The Ising ferromagnet in a field on the diamond lattice, from its Lee–Yang zeros

The infinite diamond lattice has sites A and B in each cell (r₁,r₂,r₃). The bonds are A–B, A–B(−1,0,0), A–B(0,−1,0), A–B(0,0,−1) and their translates, where a bare letter means cell 0. Relative to all spins up, each bond of unlike spins has weight u = e^(−2βJ) = 2/3, and each down spin z = e^(−2βh) = 1/3. Bound p = lim (ln Z)/N per site.

Bounds are rounded outwards (lower ones down, upper ones up), and the table's gaps come from the printed numbers.

By Lee and Yang all zeros lie at z = e^(iθ), so p is the mean of g(x) = ½ ln(4/9 + (1/3)x) over x = 2 − 2cos θ in [0, 4], and g's derivatives alternate in sign. The cluster expansion p = Σ bₖzᵏ gives cₖ = ⟨cos kθ⟩ = −k bₖ, and then ⟨x⟩ = 2 − 2c₁, ⟨x²⟩ = 6 − 8c₁ + 2c₂, and so on.

A cell has two sites of coordination 4, four bonds, no triangles and no four-rings. Expanding the density of down spins on Weitz's tree of self-avoiding walks gives:
b₁ = u⁴, so c₁ = −16/81
b₂ = 2u⁶ − (5/2)u⁸, so c₂ ≈ −0.1561
b₃ = 6u⁸ − 16u¹⁰ + (31/3)u¹², so c₃ ≈ −0.1089
b₄ = 22u¹⁰ − 91u¹² + 122u¹⁴ − (213/4)u¹⁶, so c₄ ≈ −0.06794
b₅ = 91u¹² − 512u¹⁴ + 1054u¹⁶ − 944u¹⁸ + (1556/5)u²⁰, so c₅ ≈ −0.03504
b₆ = 2u¹² + 396u¹⁴ − 2877u¹⁶ + (24200/3)u¹⁸ − 11058u²⁰ + 7442u²² − (11831/6)u²⁴, so c₆ ≈ −0.01297
The next cₖ are about 0.00501, 0.0172, 0.0234, 0.0244, 0.0215.

For k = 0, 1, …, the moments mₖ = ⟨xᵏ⟩ begin 1, 194/81, 47686/6561, then about 24.2708, 84.9893, 306.015. The means of (4 − x)xᵏ begin 130/81, 15170/6561, 2551780/531441, then about 12.0938, 33.9427. These means, and the rules and series below, use the unrounded cₖ.

A Gauss, Radau or Lobatto rule replaces the spectrum by a few weighted nodes with the same moments up to order K, fixing none, one or both ends of x's range as nodes. The others are the roots of a polynomial that is orthogonal under the weight which vanishes at those ends. The rule integrates a Hermite interpolant of g, whose remainder has one sign, so rules with a node at 0 give lower bounds and the others upper bounds.
K = 1: Lobatto gives (65/162) g(0) + (97/162) g(4) ≈ −0.163 + 0.172, so p ≥ 0.009.
   Gauss gives g(194/81), so p ≤ 0.109.
K = 2: Radau gives 0.2108 g(0) + 0.7892 g(3.035) ≈ −0.0855 + 0.1483, so p ≥ 0.062.
   Radau gives (338/539) g(1.4406) + (201/539) g(4) ≈ −0.0246 + 0.1073, so p ≤ 0.083.
K = 3: Lobatto gives 0.1229 g(0) + 0.57889 g(2.0767) + 0.2982 g(4) ≈ −0.04983 + 0.03708 + 0.08579, so p ≥ 0.0730.
   Gauss, from the roots of 439587x² − 1969596x + 1522342, gives 0.43795 g(0.99299) + 0.562047 g(3.48757) ≈ −0.05569 + 0.13330, so p ≤ 0.0777.
K = 4: Radau, from the roots of x² − 5.1185x + 5.3990, gives 0.07557 g(0) + 0.44860 g(1.4865) + 0.47583 g(3.6320) ≈ −0.03064 − 0.01389 + 0.11988, so p ≥ 0.0753.
   Radau, from the roots of x² − 3.5198x + 2.0790, gives 0.3251 g(0.7508) + 0.4456 g(2.769) + 0.2293 g(4) ≈ −0.0592 + 0.0697 + 0.0660, so p ≤ 0.0765.

Gaps are relative to the last row's midpoint, p ≈ 0.0761, and K = 9 is skipped.
K | p ≥ | p ≤ | gap/p
5 | 0.07590 | 0.07620 | 0.39%
6 | 0.076047 | 0.076124 | 0.10%
7 | 0.076085 | 0.076106 | 0.028%
8 | 0.0760952 | 0.0761009 | 0.0075%
10 | 0.07609877 | 0.07609921 | 0.00058%
11 | 0.07609898 | 0.07609911 | 0.00017%
These rules and 11 exact moments took 2 s. The cluster expansion begins with about 0.065844 + 0.0086708 + 0.0013440 + 0.00020969 ≈ 0.07607. Over a range of z, K = 8 gives:
z | p ≥ | p ≤
1/10 | 0.020571 | 0.020572
1/4 | 0.054900 | 0.054901
1/3 | 0.076095 | 0.076101
1/2 | 0.12398 | 0.12415
3/4 | 0.2108 | 0.2146
9/10 | 0.266 | 0.281

The magnetization is M = ⟨(8/9)/(4/9 + (1/3)x)⟩. That function's derivatives have the opposite signs, so the K = 11 rules swap sides and give 0.8235765 ≤ M ≤ 0.8235793. Using only |cₖ| ≤ 1 beyond order 11 would leave a gap of 4.5×10⁻⁷ in p, 3.5 times the one in the row K = 11.